Lower bounds from spin-reflection positivity for an acyclic C₁₁H₁₃ radical in the Pariser–Parr–Pople model

The molecule is C₁₁H₁₃, with the SMILES [CH2]C(C=C)=CC=CC(=C)C=C. Its 11 carbons, numbered in that order, have one π orbital each, and the 10 bonds are 1–2–3–4, 5–6–7–8–9, 10–11, 2–5 and 8–10. The Hamiltonian is H = −t Σ hᵢⱼ + U Σ nᵢ↑nᵢ↓ + Σ Vᵢⱼ(nᵢ − 1)(nⱼ − 1), where hᵢⱼ = Σσ (c†ᵢσ cⱼσ + h.c.) hops along a bond. Here t = 2.4 eV and U = 11.13 eV. The geometry is idealized as flat, with bonds of 1.4 Å and 120° angles; 5–2–3–4, 3–2–5–6, 2–5–6–7, 5–6–7–8, 6–7–8–10 and 7–8–10–11 are trans. The last sum has each pair of atoms once. At r Å apart, Vᵢⱼ is the Mataga–Nishimoto form U/(1 + Ur/14.4) rounded to 0.01 eV, which at the shortest distances gives 5.35 eV at 1.40 Å, 3.87 eV at 2.425 Å and 3.52 eV at 2.80 Å.

E(M) is the lowest energy of this finite lattice model with 11 π electrons and Sᶻ = M, that is, with total spin at least M. We certify these energies and the spin gap.

Bounds are rounded outwards (lower ones down, upper ones up), unless marked ≈. Differences and percentages come from the printed numbers, and errors marked < are rounded up.

Atoms 1, 3, 5, 7, 9 and 10 form one sublattice, against five in the other, and we start from half the difference, M = 1/2. Exchange particles and holes for the down spins, with a sign on one sublattice. A state becomes a 462×462 matrix W, indexed by the occupations a of six up electrons and b of six down holes. H acts as L(W) = TW + WT + D∘W, where T is the spinless hopping, ∘ multiplies entries, and D(a, b) = ½Σᵢⱼ Vᵢⱼ(aᵢ − bᵢ)(aⱼ − bⱼ) with Vᵢᵢ = 11.13 eV. Moving one electron from atom 1 to 2 costs D = 11.13 − 5.35 = 5.78 eV. The matrix V has no eigenvalue below 4.69 eV, so the cross term −a·Vb is minus a Gram matrix.

Replacing a Hermitian W by |W| can't raise that term and changes no other, so some lowest state has W₀ ⪰ 0 (Lieb). If W ≻ 0 and L(W) ⪰ eW, then E(1/2) tr(W₀W) = tr(W₀L(W)) ≥ e tr(W₀W). This matrix form of Barta's bound needs only 462×462 factorizations for 213,444 amplitudes. The Hückel levels are ±4.927, ±4.435, ±2.901, ±1.837, ±1.368 and 0 eV. W = 1 has L(W) = 2T, so the lowest six give e ≈ 2×(−15.468) = −30.936 eV. The best determinant found gives −16.16143 eV and a converged Lanczos vector −18.41504 eV. Errors below are measured from the latter, as shares of the correlation energy between the two, 2.25361 eV.

The matrix exp(−βT) is a projected spin-density-wave state, and multiplying its entries by exp(−gD), a Jastrow factor, keeps it positive (β and g are in 1/eV). With tr W² = 1 and δ = 10⁻⁷ added to the diagonal, the largest e and the Rayleigh quotient bracket E(1/2) (a dash is below −100):

β | g = 0 | g = 0.02 | g = 0.05 | g = 0.07 | g = 0.1
0.15 | [−22.3, −13.1] | [−22.9, −12.3] | [−23.8, −11.0] | [−24.4, −10.1] | [−25.2, −8.9]
0.3 | [−61, −16.4] | [−25.2, −16.4] | [−20.5, −15.9] | [−21.1, −15.3] | [−22.1, −14.1]
0.4 | [–, −16.6] | [−55, −17.0] | [−19.9, −17.1] | [−19.9, −16.7] | [−20.9, −15.9]
0.7 | [–, −15.8] | [–, −16.8] | [−40, −17.76] | [−24.4, −17.98] | [−20.6, −17.77]
1.5 | [–, −14.7] | [–, −16.0] | [−68, −17.3] | [−48, −17.85] | [−35, −18.02]
3 | [–, −14.4] | [–, −15.7] | [−89, −17.1] | [−67, −17.68] | [−51, −17.91]

The best lower bound here, at β = 0.4 and g = 0.05, errs by 66%, and the best upper bound, at β = 1.5 and g = 0.1, by 18%. The latter state's own lower bound is worse than that of W = 1. Lanczos vectors grown from W = 1 needn't be positive, so δ is tuned for their lower bounds.

steps | least eigenvalue of W | δ | E(1/2) ≥ | error | E(1/2) ≤ | error
4 | −0.03 | 0.1 | −23.44 | 223% | −15.134 | 146%
8 | −0.01 | 0.1 | −21.10 | 119% | −17.896 | 23%
12 | −0.01 | 0.3 | −24.79 | 283% | −18.347 | 3.0%
16 | −0.003 | 0.03 | −24.40 | 266% | −18.4081 | 0.31%
24 | −6×10⁻⁵ | 3×10⁻⁴ | −19.33 | 41% | −18.41501 | 0.0013%
32 | −3×10⁻⁶ | 3×10⁻⁵ | −18.66 | 11% | −18.41504 | <0.0005%

After 93 Lanczos steps, W's eigenvalues begin 0.824, 0.261, 0.242, 0.205 and 0.185, and four of the 462 are below 10⁻⁷. With δ = 10⁻⁹ it proves −18.41506 ≤ E(1/2) ≤ −18.41504 eV, in 2.3 s. Other sectors go the same way.

M | size of W | free electrons | E(M) ≥ | E(M) ≤ | E(M) − E(M − 1)
1/2 | 462 | −30.936 | −18.4151 | −18.4150 | –
3/2 | 330 | −28.200 | −16.6569 | −16.6568 | [1.7581, 1.7583]
5/2 | 165 | −24.526 | −14.5993 | −14.5992 | [2.0575, 2.0577]
7/2 | 55 | −18.724 | −11.1879 | −11.1878 | [3.4113, 3.4115]
9/2 | 11 | −9.854 | −5.6863 | −5.6862 | [5.5015, 5.5017]
11/2 | 1 | 0.000 | 0.0000 | 0.0000 | [5.6862, 5.6863]

So the ground state is a doublet, and the lowest state of higher spin is 1.7581 to 1.7583 eV above it, against 2.736 eV for free electrons.